Onsager's lower bound for U¹⁶⁺

The uranium ion U¹⁶⁺ has 76 electrons and a fixed nucleus, with H = Σᵢ(−½∇ᵢ² − 92/rᵢ) + W (continuum, nonrelativistic, atomic units), where W sums 1/rᵢⱼ over 2850 pairs. Bound its lowest energy E by replacing W with a one-electron potential.

Bounds are rounded outwards (lower ones down, upper ones up). Gaps and percentages come from the printed numbers.

The Hartree–Fock determinant [Xe] 4f¹⁴ 5d⁸ ³F gives E ≤ −25590. Its repulsion, 8717, is a spherical Hartree energy of 9138 less X = 421 for exchange and self-interaction. Dropping W leaves hydrogenic shells with 2, 8, 18, 32 and 16 electrons, so E ≥ −92²(2/2 + 8/8 + 18/18 + 32/32 + 16/50) ≥ −36565.

Smear each electron into a unit cloud ∝ exp(−|x − xᵢ|²/s²). By Newton's theorem two clouds repel by at most 1/rᵢⱼ, and the 76 clouds minus any screening charge σ have positive Coulomb energy, a square that we drop. If σ is a sum of Gaussians with charges q and radii a,

W ≥ Σᵢu(rᵢ) − D,  u(r) = Σq erf(r/√(a² + s²))/r − 1/(√(2π)s),  D = ΣΣqq′/√(π(a² + a′²)).

The electrons are now independent, so E is at least the sum of the 76 lowest levels of −½∇² − 92/r + u, less D. One Gaussian, with q = 60.7, a = 0.19 and s = 0.053, makes u = 60.7 erf(r/√0.038909)/r − 1/(0.053√(2π)) and D = 60.7²/(0.19√(2π)) ≤ 7736.31. Sturm counts bound the levels from below, per electron: 1s² −3893.35, 2s² −732.37, 2p⁶ −728.47, 3s² −192.32, 3p⁶ −185.74, 3d¹⁰ −171.45, 4s² −70.94, 4p⁶ −66.57, 4d¹⁰ −57.24, 4f¹⁴ −41.91, 5s² −41.30, 5p⁶ −39.42, 5d⁸ −35.62, so E ≥ −19140.36 − 7736.31 ≥ −26877.

Mean radii run from 0.016 to 0.82, so let each electron take, at each r, the allowed s that makes u largest. Each row refits the parameters (the first four rows start from the later ones), and its gap is measured from −25590.

Gaussians in σ | total charge | allowed widths | E ≥ | gap | gap/X | seconds
1 | 60.7 | 0.053 | −26877 | 1287 | 3.06 | 0.6
5 | 75.97 | 0.042 | −26415 | 825 | 1.96 | 1
4 | 75.9 | 0.025, 0.083 | −26140 | 550 | 1.31 | 1
5 | 76 | 0.019, 0.045, 0.11 | −26070 | 480 | 1.14 | 1
1 | 60 | all | −26644 | 1054 | 2.50 | 0.4
2 | 70.7 | all | −26065 | 475 | 1.13 | 0.5
3 | 74.1 | all | −26009 | 419 | 0.995 | 2
4 | 75.9 | all | −25998 | 408 | 0.969 | 2
5 | 75.9 | all | −25996 | 406 | 0.964 | 3

Of the first row's gap, more Gaussians alone remove 36%, free widths alone 18%, and both 68%.

With the single width 0.042, (q, a) = (0.77, 0.041), (4.6, 0.053), (14.6, 0.099), (32.6, 0.26), (23.4, 0.62) gives D ≤ 8657.89 and, per electron, the lower bounds 1s² −3818.73, 2s² −686.00, 2p⁶ −674.87, 3s² −183.48, 3p⁶ −174.63, 3d¹⁰ −154.58, 4s² −59.15, 4p⁶ −54.71, 4d¹⁰ −45.54, 4f¹⁴ −32.37, 5s² −27.09, 5p⁶ −25.31, 5d⁸ −21.97, so E ≥ −17756.16 − 8657.89 ≥ −26415.

The last row's (q, a) = (1.5, 0.015), (5.1, 0.042), (13.7, 0.1), (33, 0.26), (22.6, 0.63) gives D ≤ 9015.80 (the unrounded sum of self-energies near 59.8, 247, 749, 1671, 323 and cross terms near 194, 229, 214, 60.7, 727, 721, 206, 1831, 548, 1235). At a few radii, with one term for each Gaussian and the smeared electron's self-energy last, adding the terms as rounded:

r | best s | u(r) | screened charge 92 − ru
0.01 | 0.011 | 83 + 130 + 153 + 143 + 40 − 36 = 513 | 86.9
0.03 | 0.017 | 47 + 111 + 148 + 142 + 40 − 23 = 465 | 78.1
0.1 | 0.036 | 15.0 + 50.5 + 111.9 + 135.3 + 40.1 − 11.1 = 341.7 | 57.8
0.3 | 0.084 | 5.0 + 17.0 + 45.6 + 96.7 + 37.3 − 4.7 = 196.9 | 32.9
1 | 0.33 | 1.50 + 5.10 + 13.70 + 32.97 + 21.54 − 1.21 = 73.60 | 18.4

Its lowest levels, beside those of the bare nucleus:

subshell | electrons | −92²/2n² | level ≥ | running sum
1s | 2 | −4232 | −3734.15 | −7468.30
2s | 2 | −1058 | −662.36 | −8793.02
2p | 6 | −1058 | −643.18 | −12652.10
3s | 2 | −470 | −177.36 | −13006.82
3p | 6 | −470 | −167.57 | −14012.24
3d | 10 | −470 | −148.74 | −15499.64
4s | 2 | −265 | −54.06 | −15607.76
4p | 6 | −265 | −49.44 | −15904.40
4d | 10 | −265 | −40.65 | −16310.90
4f | 14 | −265 | −28.43 | −16708.92
5s | 2 | −169 | −20.34 | −16749.60
5p | 6 | −169 | −18.43 | −16860.18
5d | 8 | −169 | −15.00 | −16980.18

So E ≥ −16980.18 − 9015.80 ≥ −25996, and the gap of 406 is 1.6% of the upper bound's size and 4.7% of the repulsion. Deleting each Gaussian in turn, without refitting, costs 61, 320, 1061, 2120 and 356.

Evaluating each step in the determinant splits the gap (uncertified):

source | first row | last row
smearing | 537 | 177
square: clouds about their spherical mean | 309 | 225
square: that mean minus σ | 363 | 1
the rest: orbital relaxation, mesh and rounding | 78 | 3

The hole energy, u minus the potential of σ, stands in for exchange. Per electron:

orbital | ⟨r⟩ | s there | exchange | hole energy | ratio
1s | 0.016 | 0.013 | −32.4 | −49.3 | 1.5
2s | 0.069 | 0.028 | −13.6 | −23.6 | 1.7
2p | 0.058 | 0.025 | −13.5 | −26.1 | 1.9
3s | 0.17 | 0.054 | −6.99 | −12.6 | 1.8
3p | 0.16 | 0.051 | −6.86 | −13.3 | 1.9
3d | 0.14 | 0.046 | −6.71 | −14.1 | 2.1
4s | 0.36 | 0.10 | −3.79 | −6.86 | 1.8
4p | 0.36 | 0.10 | −3.64 | −6.95 | 1.9
4d | 0.36 | 0.10 | −3.36 | −6.95 | 2.1
4f | 0.35 | 0.097 | −2.94 | −6.83 | 2.3
5s | 0.74 | 0.23 | −1.63 | −3.22 | 2.0
5p | 0.76 | 0.23 | −1.48 | −3.13 | 2.1
5d | 0.82 | 0.26 | −1.21 | −2.88 | 2.4

Summed over the determinant's electrons, hole energies overshoot exchange by 34, 96, 124, 116 and 26 in shells n = 1, 2, 3, 4 and 5. The gap is 29 times the 5d orbital's binding energy, 14.1, far too coarse for ionization energies.